A trapped particle with a non-parabolic dispersion

(a) A particle on the line has the energy K + 9x², with ħ = 1 and K = 9p⁴/4 + 9|p|³, where p is its momentum. Enclose its lowest level among odd states, written 9E₀.
(b) As in (a), with K = 9p⁴/2 + 9|p|³.
(c) As in (a), with K = 81p⁴ + 9|p|³.

Bounds are rounded outwards (lower ones down, upper ones up). Gaps and percentages come from the rounded numbers as printed.

(a) In momentum space the trap acts as the kinetic energy and K as the potential. Renaming p as x and dividing by 9 gives H = −d²/dx² + V. Here V = x⁴/4 + |x|³. Writing ψ = xf(|x|) makes f a radial function in 3 dimensions, with ∇²f = f″ + 2f′/x and weight x². Below, x stands for |x|.

For real W(x), integrating ‖f′ + Wf‖² by parts gives H = A†A + U, with A = d/dx + W and U = V + div W − W², where div W = W′ + 2W/x (it is enough to treat f that vanish near x = 0). As A†A ≥ 0, E₀ ≥ inf U, and a number lies under U if the difference can be written with no negative term.

With W = ax, U = x⁴/4 + x³ − a²x² + 3a, and inf U is largest near a = 1.43. For W = 4x/3,
  div W = 4 and W² = 16x²/9
  U = x⁴/4 + x³ − 16x²/9 + 4
  U − 41/12 = x⁴/4 + x³ − 16x²/9 + 7/12 = (x − 1)²(x²/4 + 3x/2 + 1/12) + (8/9)(x − 3/4)² ≥ 0
so E₀ ≥ 41/12 > 3.416.

With W = bx² + ax, U = (1/4 − b²)x⁴ + (1 − 2ab)x³ − a²x² + 4bx + 3a, and inf U is largest near a = 1.25 and b = 0.256. For W = 13x²/50 + 31x/25,
  div W = 26x/25 + 93/25 and W² = 169x⁴/2500 + 403x³/625 + 961x²/625
  U = 114x⁴/625 + 222x³/625 − 961x²/625 + 26x/25 + 93/25
  U − 93/25 = x(x − 1)²(114x/625 + 23/100) + (49/100)x(x − 9/7)² ≥ 0
so E₀ ≥ 93/25 = 3.72.

Upper bound. The mean energy of any trial state is at least E₀. The state f = e^(−a²x²/2) has ⟨xⁿ⁺²⟩/⟨xⁿ⟩ = (n + 3)/(2a²) and ⟨x⟩ = 2/(√π·a), and kinetic energy 3a²/2. So ⟨H⟩ = 3a²/2 + 15/(16a⁴) + 4/(√π·a³), which has a minimum near a = 1.27, and a = 5/4 gives E₀ ≤ 75/32 + 48/125 + 256/(125√π) < 3.884.

So 3.720 ≤ E₀ ≤ 3.884, a gap of 4.2% of the height above the bottom of the well. Numerically (uncertified) E₀ ≈ 3.8601. On the same scale the lower bounds 3.416 and 3.720 miss it by 12% and 3.6%, and the upper by 0.62%.

(b) Here V = x⁴/2 + |x|³.

With W = ax, U = x⁴/2 + x³ − a²x² + 3a, and inf U is largest near a = 1.56. For W = 3x/2,
  div W = 9/2 and W² = 9x²/4
  U = x⁴/2 + x³ − 9x²/4 + 9/2
  U − 37/10 = x⁴/2 + x³ − 9x²/4 + 4/5 = x(x − 1)²(x/2 + 2) + (5/4)(x − 4/5)² ≥ 0
so E₀ ≥ 37/10 = 3.7.

With W = bx² + ax, U = (1/2 − b²)x⁴ + (1 − 2ab)x³ − a²x² + 4bx + 3a, and inf U is largest near a = 1.34 and b = 0.311. For W = 3x²/10 + 27x/20,
  div W = 6x/5 + 81/20 and W² = 9x⁴/100 + 81x³/100 + 729x²/400
  U = 41x⁴/100 + 19x³/100 − 729x²/400 + 6x/5 + 81/20
  U − 4 = x(x − 11/10)²(41x/100 + 273/250) + (419/5000)(x − 3/4)² + 219x/50000 + 229/80000 ≥ 0
so E₀ ≥ 4.

Upper bound. The state f = e^(−a²x²/2) has ⟨xⁿ⁺²⟩/⟨xⁿ⟩ = (n + 3)/(2a²) and ⟨x⟩ = 2/(√π·a), and kinetic energy 3a²/2. So ⟨H⟩ = 3a²/2 + 15/(8a⁴) + 4/(√π·a³), which has a minimum near a = 1.33, and a = 4/3 gives E₀ ≤ 8/3 + 1215/2048 + 27/(16√π) < 4.212.

So 4.000 ≤ E₀ ≤ 4.212, a gap of 5.1% of the height above the bottom of the well. Numerically (uncertified) E₀ ≈ 4.1836. On the same scale the lower bounds 3.700 and 4.000 miss it by 12% and 4.4%, and the upper by 0.68%.

(c) Here V = 9x⁴ + |x|³.

With W = ax, U = 9x⁴ + x³ − a²x² + 3a, and inf U is largest near a = 3.12. For W = 3x,
  div W = 9 and W² = 9x²
  U = 9x⁴ + x³ − 9x² + 9
  U − 191/27 = 9x⁴ + x³ − 9x² + 52/27 = (x − 2/3)²(9x² + 13x + 13/3) ≥ 0
so E₀ ≥ 191/27 > 7.074.

With W = bx² + ax, U = (9 − b²)x⁴ + (1 − 2ab)x³ − a²x² + 4bx + 3a, and inf U is largest near a = 2.59 and b = 1.08. For W = x² + 13x/5,
  div W = 4x + 39/5 and W² = x⁴ + 26x³/5 + 169x²/25
  U = 8x⁴ − 21x³/5 − 169x²/25 + 4x + 39/5
  U − 6151/800 = 8x⁴ − 21x³/5 − 169x²/25 + 4x + 89/800 = (x − 3/4)²(8x² + 5156x/675 + 89/450) + 109x³/675 ≥ 0
so E₀ ≥ 6151/800 > 7.688.

With W = kx² + bx + a, U = (9 − k²)x⁴ + (1 − 2bk)x³ − (2ak + b²)x² + (4k − 2ab)x + 3b − a² + 2a/x, and inf U is largest near a = 0.225, b = 1.62 and k = 2.08. For W = 21x²/10 + 8x/5 + 7/30,
  div W = 42x/5 + 24/5 + 7/(15x) and W² = 441x⁴/100 + 168x³/25 + 177x²/50 + 56x/75 + 49/900
  U = 459x⁴/100 − 143x³/25 − 177x²/50 + 574x/75 + 4271/900 + 7/(15x)
  x(U − 203/25) = 459x⁵/100 − 143x⁴/25 − 177x³/50 + 574x²/75 − 3037x/900 + 7/15 = (x − 7/8)²[(x − 1/3)²(459x/100 + 118417/22050) + 7411x/132300 + 2543/198450] + 373x⁴/176400 + 3007x³/940800 ≥ 0
so E₀ ≥ 203/25 = 8.12.

Upper bound. The state f = e^(−a²x²/2) has ⟨xⁿ⁺²⟩/⟨xⁿ⟩ = (n + 3)/(2a²) and ⟨x⟩ = 2/(√π·a), and kinetic energy 3a²/2. So ⟨H⟩ = 3a²/2 + 135/(4a⁴) + 4/(√π·a³), which has a minimum near a = 1.92, and a = 15/8 gives E₀ ≤ 675/128 + 1024/375 + 2048/(3375√π) < 8.347.

So 8.120 ≤ E₀ ≤ 8.347, a gap of 2.8% of the height above the bottom of the well. Numerically (uncertified) E₀ ≈ 8.2370. On the same scale the lower bounds 7.074, 7.688 and 8.120 miss it by 14%, 6.7% and 1.4%, and the upper by 1.3%.